A ferromagnet with one antiferromagnetic bond on a graph of five sites and seven bonds

For spins ½, Dᵢⱼ = 1/4 − Sᵢ·Sⱼ projects a pair on its singlet. Up to which K is the polarized state, of energy 0, a ground state?
  (a) H = D₁₂ + 2D₁₃ + 2D₁₄ + D₂₅ + D₃₄ + 2D₃₅ − K·D₄₅
  (b) H = D₁₂ + 3D₁₃ + D₁₄ + D₂₅ + D₃₅ + D₄₅ − K·D₃₄
  (c) H = D₁₂ + D₁₄ + D₂₅ + D₃₄ + D₃₅ + D₄₅ − K·D₁₃
  (d) H = 2D₁₂ + D₁₃ + D₁₄ + 2D₃₄ + D₃₅ + D₄₅ − K·D₂₅

Bounds are rounded outwards (lower ones down, upper ones up).

(a) By the octopus inequality of Caputo, Liggett and Richthammer, a star of positive couplings obeys Σᵢ JᵢDₖᵢ ≥ Σ JᵢJⱼDᵢⱼ/ΣJ, summed over the pairs of its ends, just as a star of conductances equals a mesh. Remove sites 2, 1 and 3 in turn:
  D₁₂ + D₂₅ ≥ (1/2)D₁₅
  2D₁₃ + 2D₁₄ + (1/2)D₁₅ ≥ (8/9)D₃₄ + (2/9)D₃₅ + (2/9)D₄₅, making (17/9)D₃₄ and (20/9)D₃₅
  (17/9)D₃₄ + (20/9)D₃₅ ≥ (340/333)D₄₅, making (46/37)D₄₅
So H ≥ (46/37 − K)D₄₅, whatever the number of flipped spins.

One flipped spin with amplitudes cᵢ has 2⟨ψ|Dᵢⱼ|ψ⟩ = (cᵢ − cⱼ)². Take the network's voltages, in reverse order: c₄ = 37, c₅ = 0,
  c₃ = (17c₄ + 20c₅)/37 = 17
  c₁ = (4c₃ + 4c₄ + c₅)/9 = 24
  c₂ = (c₁ + c₅)/2 = 12
Then 2⟨ψ|H|ψ⟩ = 12² + 2·7² + 2·13² + 12² + 20² + 2·17² − 37²K = 1702 − 1369K. The threshold is exactly K = 46/37 ≈ 1.2432.

Subtracting the mean of c leaves this unchanged, and makes the squared norm 2378 − 90²/5 = 758. At K = 2, then, the ground-state energy is at least 46/37 − 2 = −28/37 ≥ −0.7568 and at most (1702 − 2738)/(2·758) = −259/379 ≤ −0.6833. Numerically (uncertified) it is −0.701.

(b) Remove sites 2, 1 and 5 in turn:
  D₁₂ + D₂₅ ≥ (1/2)D₁₅
  3D₁₃ + D₁₄ + (1/2)D₁₅ ≥ (2/3)D₃₄ + (1/3)D₃₅ + (1/9)D₄₅, making (4/3)D₃₅ and (10/9)D₄₅
  (4/3)D₃₅ + (10/9)D₄₅ ≥ (20/33)D₃₄, making (14/11)D₃₄
So H ≥ (14/11 − K)D₃₄.

The voltages are c₃ = 11, c₄ = 0,
  c₅ = (6c₃ + 5c₄)/11 = 6
  c₁ = (6c₃ + 2c₄ + c₅)/9 = 8
  c₂ = (c₁ + c₅)/2 = 7
Then 2⟨ψ|H|ψ⟩ = 1² + 3·3² + 8² + 1² + 5² + 6² − 11²K = 154 − 121K. The threshold is exactly K = 14/11 ≈ 1.2727.

The squared norm becomes 270 − 32²/5 = 326/5. At K = 2, then, the ground-state energy is at least 14/11 − 2 = −8/11 ≥ −0.7273 and at most (154 − 242)/(2·(326/5)) = −110/163 ≤ −0.6748. Numerically it is −0.685.

(c) Remove sites 2, 4 and 5 in turn:
  D₁₂ + D₂₅ ≥ (1/2)D₁₅
  D₁₄ + D₃₄ + D₄₅ ≥ (1/3)D₁₃ + (1/3)D₁₅ + (1/3)D₃₅, making (5/6)D₁₅ and (4/3)D₃₅
  (5/6)D₁₅ + (4/3)D₃₅ ≥ (20/39)D₁₃, making (11/13)D₁₃
So H ≥ (11/13 − K)D₁₃.

The voltages are c₁ = 13, c₃ = 0,
  c₅ = (8c₃ + 5c₁)/13 = 5
  c₄ = (c₁ + c₃ + c₅)/3 = 6
  c₂ = (c₁ + c₅)/2 = 9
Then 2⟨ψ|H|ψ⟩ = 4² + 7² + 4² + 6² + 5² + 1² − 13²K = 143 − 169K. The threshold is exactly K = 11/13 ≈ 0.8462.

The squared norm becomes 311 − 33²/5 = 466/5. At K = 1, then, the ground-state energy is at least 11/13 − 1 = −2/13 ≥ −0.1539 and at most (143 − 169)/(2·(466/5)) = −65/466 ≤ −0.1394. Numerically it is −0.141.

(d) Remove sites 1, 3 and 4 in turn:
  2D₁₂ + D₁₃ + D₁₄ ≥ (1/2)D₂₃ + (1/2)D₂₄ + (1/4)D₃₄, making (9/4)D₃₄
  (1/2)D₂₃ + (9/4)D₃₄ + D₃₅ ≥ (3/10)D₂₄ + (2/15)D₂₅ + (3/5)D₄₅, making (4/5)D₂₄ and (8/5)D₄₅
  (4/5)D₂₄ + (8/5)D₄₅ ≥ (8/15)D₂₅, making (2/3)D₂₅
So H ≥ (2/3 − K)D₂₅.

The voltages are c₂ = 3, c₅ = 0,
  c₄ = (2c₅ + c₂)/3 = 1
  c₃ = (9c₄ + 4c₅ + 2c₂)/15 = 1
  c₁ = (2c₂ + c₃ + c₄)/4 = 2
Then 2⟨ψ|H|ψ⟩ = 2·1² + 1² + 1² + 1² + 1² − 3²K = 6 − 9K. The threshold is exactly K = 2/3 ≈ 0.6667.

The squared norm becomes 15 − 7²/5 = 26/5. At K = 1, then, the ground-state energy is at least 2/3 − 1 = −1/3 ≥ −0.3334 and at most (6 − 9)/(2·(26/5)) = −15/52 ≤ −0.2884. Numerically it is −0.293.